Hydrogen in a lens-shaped cavity and an electric field

Hard paraboloids keep an electron to r + z < 6 and r − z < 8, with H = −½∇² − 1/r + 0.05z, in atomic units. Enclose E, the lowest level with L_z = 1, in the 3D continuum.

Bounds are rounded outwards (lower ones down, upper ones up), as are the least and greatest ratios before they are added. Gaps come from the printed numbers.

The cavity runs from z = −4 to 3, so the free atom gives E ≥ −0.125 − 0.2.

With ξ = r + z, η = r − z and ψ = (x + iy) f(ξ)g(η), r(H − ε)ψ/ψ = α(ξ) + β(η) − 1, where
  αf = −ξf″ − 2f′ + (0.0125ξ² − ½εξ)f,
  βg = −ηg″ − 2g′ + (−0.0125η² − ½εη)g.
For positive f and g that vanish at the wall, min α + min β ≥ 1 proves E ≥ ε, and max α + max β ≤ 1 proves E ≤ ε, since (H − ε)ψ/ψ then has one sign (Barta). Put ξ = 6t in f and η = 8t in g, with derivatives in t from now on. When a quotient's numerator and denominator are expanded in t^j(1 − t)^(n − j), it is a weighted mean of the ratios of their coefficients.

At ε = −0.01:
  6αf = −t f″ − 2f′ + (0.18t + 2.7t²)f, and a finite α needs f″(1) = −2f′(1),
  f = (1 − t)(9 − 10t + 5t² − t³) = 9 − 19t + 15t² − 6t³ + t⁴,
  α = (38 − 50.38t + 42.5t² − 26.1t³ + 13.32t⁴ − 2.7t⁵)/[6(9 − 10t + 5t² − t³)],
  with ratios 38/54 ≈ 0.70370, 139.62/210 ≈ 0.66486, 220.98/330 ≈ 0.66964, 179.12/264 ≈ 0.67848, 77.1/108 ≈ 0.71389, 14.64/18 ≈ 0.81333.
  βg = −0.125t g″ − 0.25g′ + (0.04t − 0.8t²)g, and a finite β needs g″(1) = −2g′(1),
  g = (1 − t)(13 − 5t + 5t² − 7t³ + 2t⁴) = 13 − 18t + 10t² − 12t³ + 9t⁴ − 2t⁵,
  β = (4.5 − 2.48t + 4.4t² − 3.3t³ − 4.28t⁴ + 5.68t⁵ − 1.6t⁶)/(13 − 5t + 5t² − 7t³ + 2t⁴),
  with ratios 4.5/13 ≈ 0.34615, 24.52/73 ≈ 0.33589, 59.5/175 ≈ 0.34000, 79.5/223 ≈ 0.35650, 54.92/156 ≈ 0.35205, 19.42/56 ≈ 0.34679, 2.92/8 ≈ 0.36500.
Since 0.6648 + 0.3358 > 1, E ≥ −0.01.

At ε = 0.01:
  3αf = −0.5t f″ − f′ − (0.09t − 1.35t²)f,
  f = (1 − t)(35 − 36t + 15t² − 2t³) = 35 − 71t + 51t² − 17t³ + 2t⁴,
  α = (71 − 85.15t + 70.49t² − 49.95t³ + 20.43t⁴ − 2.7t⁵)/[3(35 − 36t + 15t² − 2t³)],
  with ratios 71/105 ≈ 0.67619, 269.85/417 ≈ 0.64712, 439.89/663 ≈ 0.66348, 360.62/531 ≈ 0.67913, 146.4/216 ≈ 0.67778, 24.12/36 ≈ 0.67000.
  βg = −0.125t g″ − 0.25g′ − (0.04t + 0.8t²)g,
  g = (1 − t)(17 − 4t + 2t² − 4t³ − t⁴ + t⁵) = 17 − 21t + 6t² − 6t³ + 3t⁴ + 2t⁵ − t⁶,
  β = (5.25 + 0.07t − 3.69t² + 5.37t³ − 6.69t⁴ + 3.24t⁵ + 0.76t⁶ − 0.8t⁷)/(17 − 4t + 2t² − 4t³ − t⁴ + t⁵),
  with ratios 5.25/17 ≈ 0.30882, 36.82/115 ≈ 0.32017, 106.98/335 ≈ 0.31934, 171.72/541 ≈ 0.31741, 163.04/518 ≈ 0.31475, 89.79/291 ≈ 0.30856, 27.37/88 ≈ 0.31102, 3.51/11 ≈ 0.31909.
Since 0.6792 + 0.3202 < 1, E ≤ 0.01.

Polynomials fitted to flatten α and β do better, and are checked exactly. Numerical solutions guide the fits and each ε. The ranges are taken at ε ≈ E, and gaps are relative to the rise 0.127 above the free level. Degree 2 gave no enclosure.
degree | range of α | range of β | lower | upper | relative gap | seconds
3 | 0.072 | 0.094 | −0.12 | 0.03 | 1.2 | 0.2
4 | 0.013 | 0.053 | −0.011 | 0.020 | 0.24 | 0.1
6 | 3.2e-4 | 3.2e-4 | 0.00207 | 0.00235 | 0.0022 | 0.1
8 | 4.3e-6 | 1.1e-5 | 0.0022064 | 0.0022130 | 5.2e-5 | 0.2
11 | 1.9e-9 | 1.2e-8 | 0.0022097469 | 0.0022097528 | 4.6e-8 | 0.2
α and β approach the separation constants 0.6726 and 0.3274 (uncertified).

Varying the coefficient of z:
coefficient of z | lower | upper
−0.05 | 0.04767 | 0.04768
0 | 0.02997 | 0.02998
0.05 | 0.00220 | 0.00221
0.1 | −0.03560 | −0.03559
E is concave in that coefficient, so at 0.05 the chords give −0.76 ≤ ⟨z⟩ ≤ −0.55.